Partition function of an Ising spin glass on a 2×6 square grid

Spins σ = ±1 on sites a to l have H = −ΣJσσ′ over 16 bonds.
J = 1: ab, bc, bh, ci, ef, ek, ij, kl
J = −1: ag, cd, de, dj, fl, gh, hi, jk
Bound ln Z at kT = 1.

Bounds are rounded outwards (lower ones down, upper ones up), and the gaps between them come from the printed numbers.

As a trial state, keep only the tree ab, ag, cd, de, dj, ef, gh, hi, ij, jk, kl. Correlations multiply along it, with t = tanh(1) = 0.7616, so the other bonds' J⟨σσ⟩ are: bc via aghijd, −t⁷; bh via ag, t³; ci via dj, t³; ek via dj, −t³; fl via edjk, t⁵. Gibbs–Bogoliubov adds (t³ + t⁵ − t⁷)/T to 12 ln 2 + 11 ln cosh(1), so ln Z ≥ 13.638. Retuning the tree's correlations gives 13.905, with hi moving most, to −0.38.

If a random tree contains each bond with probability ρ, then H is the mean of tree models with couplings J/ρ, and convexity bounds ln Z from above. With the two trees
ab, ag, bc, cd, de, dj, ef, fl, gh, ij, kl
ab, bh, ci, dj, ef, ek, gh, hi, ij, jk, kl
equally likely, ln Z ≤ 12 ln 2 + 6 ln cosh(1) + 5 ln cosh(2) ≤ 17.546. Over all 780 spanning trees, ρ is the effective resistance: 451/780 on ci, dj; 153/260 on bh, ek; 37/52 on cd, ij; 139/195 on bc, de, hi, jk; 571/780 on ab, ag, ef, fl, gh, kl. That gives 17.296.

Any n sites can hold Σρ ≤ n − 1, and within that limit the best ρ evens out |J|/ρ. The densest part is the whole graph, with Σ|J| = 16 for eleven tree bonds. So ln Z ≤ 12 ln 2 + 11 ln cosh(16/11) ≤ 17.278, whatever the signs.

Splitting Z by the relative signs of some spins merges them into one, which feels the sum of their fields. Each line bounds one branch's ln Z with its own best ρ, after any constant ΣJσσ′/T among the merged spins.
b = i: field a + 2c + j; 11 ln 2 + ln cosh(2) + 6 ln cosh(3/2) + 3 ln cosh(1) ≤ 15.3837
b = −i: field a + 2h − j; 11 ln 2 + ln cosh(2) + 2 ln cosh(3/2) + 5 ln cosh(7/5) + 2 ln cosh(1) ≤ 15.3575
b = i = d: field a + c − e; 10 ln 2 + 3 ln cosh(4/3) + 6 ln cosh(1) ≤ 11.657
b = i = −d: field a + 3c + e + 2j; 10 ln 2 + ln cosh(3) + ln cosh(2) + 4 ln cosh(3/2) + 3 ln cosh(1) ≤ 15.289
b = −i = d: field a − c − e + 2h − 2j; 10 ln 2 + 2 ln cosh(2) + 6 ln cosh(3/2) + ln cosh(1) ≤ 15.148
b = −i = −d: field a + c + e + 2h; 10 ln 2 + ln cosh(2) + 2 ln cosh(3/2) + 3 ln cosh(4/3) + 3 ln cosh(1) ≤ 13.391
b = i = d = k: field a + c − j + l; 9 ln 2 + 8 ln cosh(1) ≤ 9.709
b = i = d = −k: field a + c − 2e + j − l; 9 ln 2 + ln cosh(2) + 2 ln cosh(3/2) + 5 ln cosh(1) ≤ 11.444
b = i = −d = k: field a + 3c + 2e + j + l; 9 ln 2 + ln cosh(3) + ln cosh(2) + 2 ln cosh(3/2) + 4 ln cosh(1) ≤ 13.319
b = i = −d = −k: field a + 3c + 3j − l; 9 ln 2 + 2 ln cosh(3) + 6 ln cosh(1) ≤ 13.460
b = −i = d = k: field a − c + 2h − 3j + l; 9 ln 2 + ln cosh(3) + ln cosh(2) + 2 ln cosh(3/2) + 4 ln cosh(1) ≤ 13.319
b = −i = d = −k: field a − c − 2e + 2h − j − l; 9 ln 2 + 2 ln cosh(2) + 4 ln cosh(3/2) + 2 ln cosh(1) ≤ 13.178
b = −i = −d = k: field a + c + 2e + 2h − j + l; 9 ln 2 + 2 ln cosh(2) + 4 ln cosh(3/2) + 2 ln cosh(1) ≤ 13.178
b = −i = −d = −k: field a + c + 2h + j − l; 9 ln 2 + ln cosh(2) + 2 ln cosh(3/2) + 5 ln cosh(1) ≤ 11.444
The table sums Z over these branches and those of further splits, giving each its own retuned tree for the lower bound. The spins are picked greedily for the upper bound, in an untimed search. Gaps are relative to ln Z − 12 ln 2, which by enumeration is 6.206.
spins merged | ln Z ≥ | ln Z ≤ | gap | time
bi | 14.211 | 16.064 | 30% | 0.09 s
bid | 14.276 | 16.005 | 28% | 0.1 s
bidk | 14.441 | 14.972 | 8.6% | 0.2 s
bidkf | 14.513 | 14.553 | 0.64% | 0.3 s
bidkfg | 14.523 | 14.524 | 0.016% | 0.08 s

Of five rings of 4 bonds, bcih, dekj and eflk are frustrated. Enumeration gives the levels −12 (×4), −10 (×40), −8 (×120), −6 (×264), … and ln Z = 14.524. Bethe's choice ρ = 1 gives 15.258, which the bounds already show to be too high. At other temperatures, without branching, ln Z is bounded as follows.
T | tree ≥ | exact | reweighted ≤
4 | 8.66 | 8.81 | 9.03
2 | 9.73 | 10.18 | 11.01
1/2 | 25.44 | 25.56 | 32.73
1/4 | 49.38 | 49.39 | 64.70